The hyperfine ground state of an organic radical with 14 nuclei

A spin 1/2, S₁, has H = Σ A S₁·I (model values, MHz) with 1 × ¹³C (I = 1/2, A = 60), 4 × ¹H (I = 1/2, A = 40), 3 × ¹H (I = 1/2, A = 12), 1 × ¹H (I = 1/2, A = 1), 2 × ¹H (I = 1/2, A = −2), 1 × ¹H (I = 1/2, A = −3) and 2 × ²H (I = 1, A = −10). Bound the lowest energy E₀.

Bounds are rounded outwards (lower ones down, upper ones up), term by term in the sums for δ. Errors come from the printed bounds.

E₀ is at least the sum of the minima of H's parts, and for spins a ≤ b a dot product lies between −a(b+1) and ab. Nucleus by nucleus, E₀ ≥ −60×(1/2)×(1/2 + 1) − 4×40×(1/2)×(1/2 + 1) − 3×12×(1/2)×(1/2 + 1) − 1×(1/2)×(1/2 + 1) − 2×2×(1/2)×(1/2) − 3×(1/2)×(1/2) − 2×10×(1/2)×1 = −204.5.

Call the groups' total spins S₂ to S₈. A star of bonds has no sign problem, so by Perron–Frobenius the ground state has each at its largest size, K = 1/2 for S₂, 4×1/2 = 2 for S₃, 3×1/2 = 3/2 for S₄, 1/2 for S₅, 2×1/2 = 1 for S₆, 1/2 for S₇ and 2×1 = 2 for S₈. Lieb–Mattis gives its total spin, S = |1/2 + 2 + 3/2 + 1/2 − 1 − 1/2 − 2 − 1/2| = 1/2. The collinear state gives E₀ ≤ −(1/2)×(60×1/2 + 40×2 + 12×3/2 + 1×1/2 + 2×1 + 3×1/2 + 10×2) = −76, and group by group E₀ ≥ −60×(1/2)×(1/2 + 1) − 40×(1/2)×(2 + 1) − 12×(1/2)×(3/2 + 1) − 1×(1/2)×(1/2 + 1) − 2×(1/2)×1 − 3×(1/2)×(1/2) − 10×(1/2)×2 = −132.5.

Slice the couplings into nested layers, each with one coupling to a sum of spins S(…):
  20 S₁·S₂ ≥ −20×(1/2)×(1/2 + 1) = −15
  28 S₁·S(2,3) ≥ −28×(1/2)×(5/2 + 1) = −49
  11 S₁·S(2,3,4) ≥ −11×(1/2)×(4 + 1) = −27.5
  S₁·S(2,3,4,5) ≥ −1×(1/2)×(9/2 + 1) = −2.75
  −2 S₁·S₆ ≥ −2×(1/2)×1 = −1
  −3 S₁·S₇ ≥ −3×(1/2)×(1/2) = −0.75
  −10 S₁·S₈ ≥ −10×(1/2)×2 = −10
So E₀ ≥ −106.

The negative couplings give at least −11.75, and the positive ones can be treated better. For spin 1/2 and A > 0 the ground state has every group up and the central spin down, mixed with single flip-flops. Its energy is −ΣAK/2 − δ, where the secular equation reads δ = Σ A²K/(2ΣAK + 2δ − A). Here 2ΣAK = 257 and A²K = 60²×1/2 = 1800, 40²×2 = 3200, 12²×3/2 = 216, 1²×1/2 = 0.5. The right side falls with δ, so upper and lower bounds alternate, starting from half the largest A:
  δ ≤ 30 gives δ ≥ 1800/257 + 3200/277 + 216/305 + 0.5/316 ≥ 7 + 11.55 + 0.7 + 0.001 = 19.251
  δ ≥ 19.251 gives δ ≤ 1800/235.502 + 3200/255.502 + 216/283.502 + 0.5/294.502 ≤ 7.65 + 12.53 + 0.77 + 0.002 = 20.952
  δ ≤ 20.952 gives δ ≥ 1800/238.904 + 3200/258.904 + 216/286.904 + 0.5/297.904 ≥ 7.534 + 12.359 + 0.752 + 0.001 = 20.646
  δ ≥ 20.646 gives δ ≤ 1800/238.292 + 3200/258.292 + 216/286.292 + 0.5/297.292 ≤ 7.554 + 12.39 + 0.755 + 0.002 = 20.701
So E₀ ≥ −11.75 − (257/4 + 20.701) = −96.701.

From above, couple spins of sizes a and b to c (a ⊗ b → c), step by step. In a coupled state Sᵢ acts as gᵢS(X) (projection theorem), with g = 1 at first. Joining X to Y adds the energy G times the product S(X)·S(Y), where G = Σ A gᵢgⱼ over the bonds between them:
  Align S(2,3) to 5/2: g = 1/5 for spin 1/2 and 4/5 for spin 2.
  Align S(6,7,8) to 7/2: g = 1/7 for spin 1/2, 2/7 for spin 1 and 4/7 for spin 2.
  S₁ with S(2,3), 1/2 ⊗ 5/2 → 2: product (6 − 0.75 − 8.75)/2 = −1.75, G = 60×(1/5) + 40×(4/5) = 44, energy −77; g scales by (0.75 − 1.75)/6 = −1/6 and 7/6.
  S(1,2,3) with S₄, 2 ⊗ 3/2 → 7/2: product (15.75 − 6 − 3.75)/2 = 3, G = 12×(−1/6) = −2, energy −6; g scales by (6 + 3)/15.75 = 4/7 and 3/7.
  S(1,2,3,4) with S(6,7,8), 7/2 ⊗ 7/2 → 0: product (0 − 15.75 − 15.75)/2 = −15.75, G = −2×(−2/21)×(2/7) − 3×(−2/21)×(1/7) − 10×(−2/21)×(4/7) = 94/147, energy −141/14.
So E₀ ≤ −77 − 6 − 141/14 = −1303/14, with S = 1/2 carried by S₅.

Diagonalizing 690 states certifies −95.872 ≤ E₀ ≤ −95.871 MHz. Measured from the upper end, and relative to the 19.871 that it gains below the collinear state, the errors are 547% for nuclei, 184% for groups, 51% for layers, 4.2% for δ and 14% for the coupled state. At total Sᶻ = 1/2, ⟨Sᶻ⟩ ≈ −0.104 for S₁, 0.123 for S₂, 0.527 for S₃, 0.452 for S₄, 0.394 for S₅, −0.277 for S₆, −0.133 for S₇ and −0.482 for S₈.